Two strictly correlated electrons in a nanocrystal of 13 cubes

In continuous space, the density ρ is constant on unit cubes, listed with their lowest corners: A (0,0,0) 0.1, B (1,0,0) 0.1, C (0,1,0) 0.15, D (1,1,0) 0.2, E (0,2,0) 0.2, F (1,2,0) 0.4, G (0,0,1) 0.05, H (1,0,1) 0.1, J (0,1,1) 0.1, K (1,1,1) 0.15, L (2,1,1) 0.1, M (0,2,1) 0.15, P (1,2,1) 0.2. Pairs at distance d repel with w = 1/√(d² + 1). V is the least mean repulsion of any plan, a joint distribution of the 2 positions with density ρ.

Bounds on V are rounded outwards (lower ones down, upper ones up), and the constant κ is rounded up. Gaps come from the printed numbers.

With ∫rρ = (2.35, 3.6, 1.85) and ∫r²ρ = 13.70, the mean d² of a pair is at most about 2(13.70 − 21.91/2) = 5.49, which would need a fixed centre of mass. As w is falling and convex in d², V ≥ 0.392.

A plan on cell centres becomes a continuous one, with the same distances, when all particles slide together across their cells. This one gives V ≤ 0.462:
probability | cells | d² | repulsion, rounded
0.1 | AF | 5 | 0.408
0.05 | BF | 4 | 0.447
0.05 | BP | 5 | 0.408
0.05 | CL | 5 | 0.408
0.1 | CP | 3 | 0.500
0.15 | DM | 3 | 0.500
0.05 | DP | 2 | 0.577
0.15 | EK | 3 | 0.500
0.05 | EL | 6 | 0.378
0.05 | FG | 6 | 0.378
0.1 | FH | 5 | 0.408
0.1 | FJ | 3 | 0.500

For a lower bound, take any plan and round each coordinate up or down at random, independently and without bias, to a mesh of spacing h. That adds a variance of h²/6 on average, so if w″ ≤ κ the repulsion rises by at most κh²/6 for each pair and axis, or κh²/2 in all. Here w″ peaks at d² = 1.5, and κ = 0.203 suffices. Whatever the plan, each cell's weight goes equally to its corners, giving node occupations m. So for any potential u on the nodes, the rounded plan costs at least the mesh bound, Σmu + min(repulsion − Σu), minimized over all their configurations. For h = 1, with an optimal u rounded:
y = 0, z = 0, x = 0, 1, 2: m = 0.0125, 0.025, 0.0125; u = 0, 0.03, 0
y = 1, z = 0, x = 0, 1, 2: m = 0.03125, 0.06875, 0.0375; u = 0.095, 0.139, 0.122
y = 2, z = 0, x = 0, 1, 2: m = 0.04375, 0.11875, 0.075; u = 0.125, 0.2, 0.161
y = 3, z = 0, x = 0, 1, 2: m = 0.025, 0.075, 0.05; u = 0.085, 0.138, 0.108
y = 0, z = 1, x = 0, 1, 2: m = 0.01875, 0.04375, 0.025; u = 0.03, 0.06, 0.03
y = 1, z = 1, x = 0, 1, 2, 3: m = 0.05, 0.11875, 0.08125, 0.0125; u = 0.116, 0.191, 0.152, 0.03
y = 2, z = 1, x = 0, 1, 2, 3: m = 0.075, 0.19375, 0.13125, 0.0125; u = 0.164, 0.299, 0.204, 0.069
y = 3, z = 1, x = 0, 1, 2: m = 0.04375, 0.11875, 0.075; u = 0.102, 0.177, 0.138
y = 0, z = 2, x = 0, 1, 2: m = 0.00625, 0.01875, 0.0125; u = 0, 0.03, 0
y = 1, z = 2, x = 0, 1, 2, 3: m = 0.01875, 0.05, 0.04375, 0.0125; u = 0.076, 0.116, 0.099, 0
y = 2, z = 2, x = 0, 1, 2, 3: m = 0.03125, 0.075, 0.05625, 0.0125; u = 0.094, 0.169, 0.13, 0.03
y = 3, z = 2, x = 0, 1, 2: m = 0.01875, 0.04375, 0.025; u = 0.076, 0.115, 0.098
Rounded down, Σmu is 0.3001 and the minimum is 0.0782, with particles at (1, 2, 0) and (1, 2, 2).

Finer meshes, with upper bounds from sliding plans across cells of side h (the best of which stands for V in gap/V), give
h | nodes | mesh bound | κh²/2, rounded up | V ≥ | V ≤ | gap/V | time
1 | 40 | 0.378 | 0.102 | 0.276 | 0.462 | 44% | 0.02 s
1/2 | 193 | 0.404 | 0.026 | 0.378 | 0.428 | 12% | 0.07 s
1/3 | 538 | 0.4100 | 0.0113 | 0.3987 | 0.4211 | 5.4% | 0.4 s
1/4 | 1153 | 0.4121 | 0.0064 | 0.4057 | 0.4185 | 3.1% | 2 s

Averages over the finest plan (uncertified):
one electron in | its partner's position | distance
A, around (0.5, 0.5, 0.5) | (1.5, 2.4, 1.0) | 2.3
B, around (1.5, 0.5, 0.5) | (1.0, 2.5, 1.1) | 2.3
C, around (0.5, 1.5, 0.5) | (1.9, 2.3, 1.4) | 2.1
D, around (1.5, 1.5, 0.5) | (0.7, 2.5, 1.5) | 2.0
E, around (0.5, 2.5, 0.5) | (1.9, 1.3, 1.3) | 2.2
F, around (1.5, 2.5, 0.5) | (0.8, 0.9, 1.3) | 2.2
G, around (0.5, 0.5, 1.5) | (1.5, 2.4, 0.5) | 2.4
H, around (1.5, 0.5, 1.5) | (1.1, 2.5, 0.5) | 2.4
J, around (0.5, 1.5, 1.5) | (1.8, 2.4, 0.3) | 2.1
K, around (1.5, 1.5, 1.5) | (0.8, 2.5, 0.2) | 2.1
L, around (2.5, 1.5, 1.5) | (0.6, 2.1, 0.7) | 2.3
M, around (0.5, 2.5, 1.5) | (1.7, 1.4, 0.4) | 2.1
P, around (1.5, 2.5, 1.5) | (0.8, 1.1, 0.3) | 2.2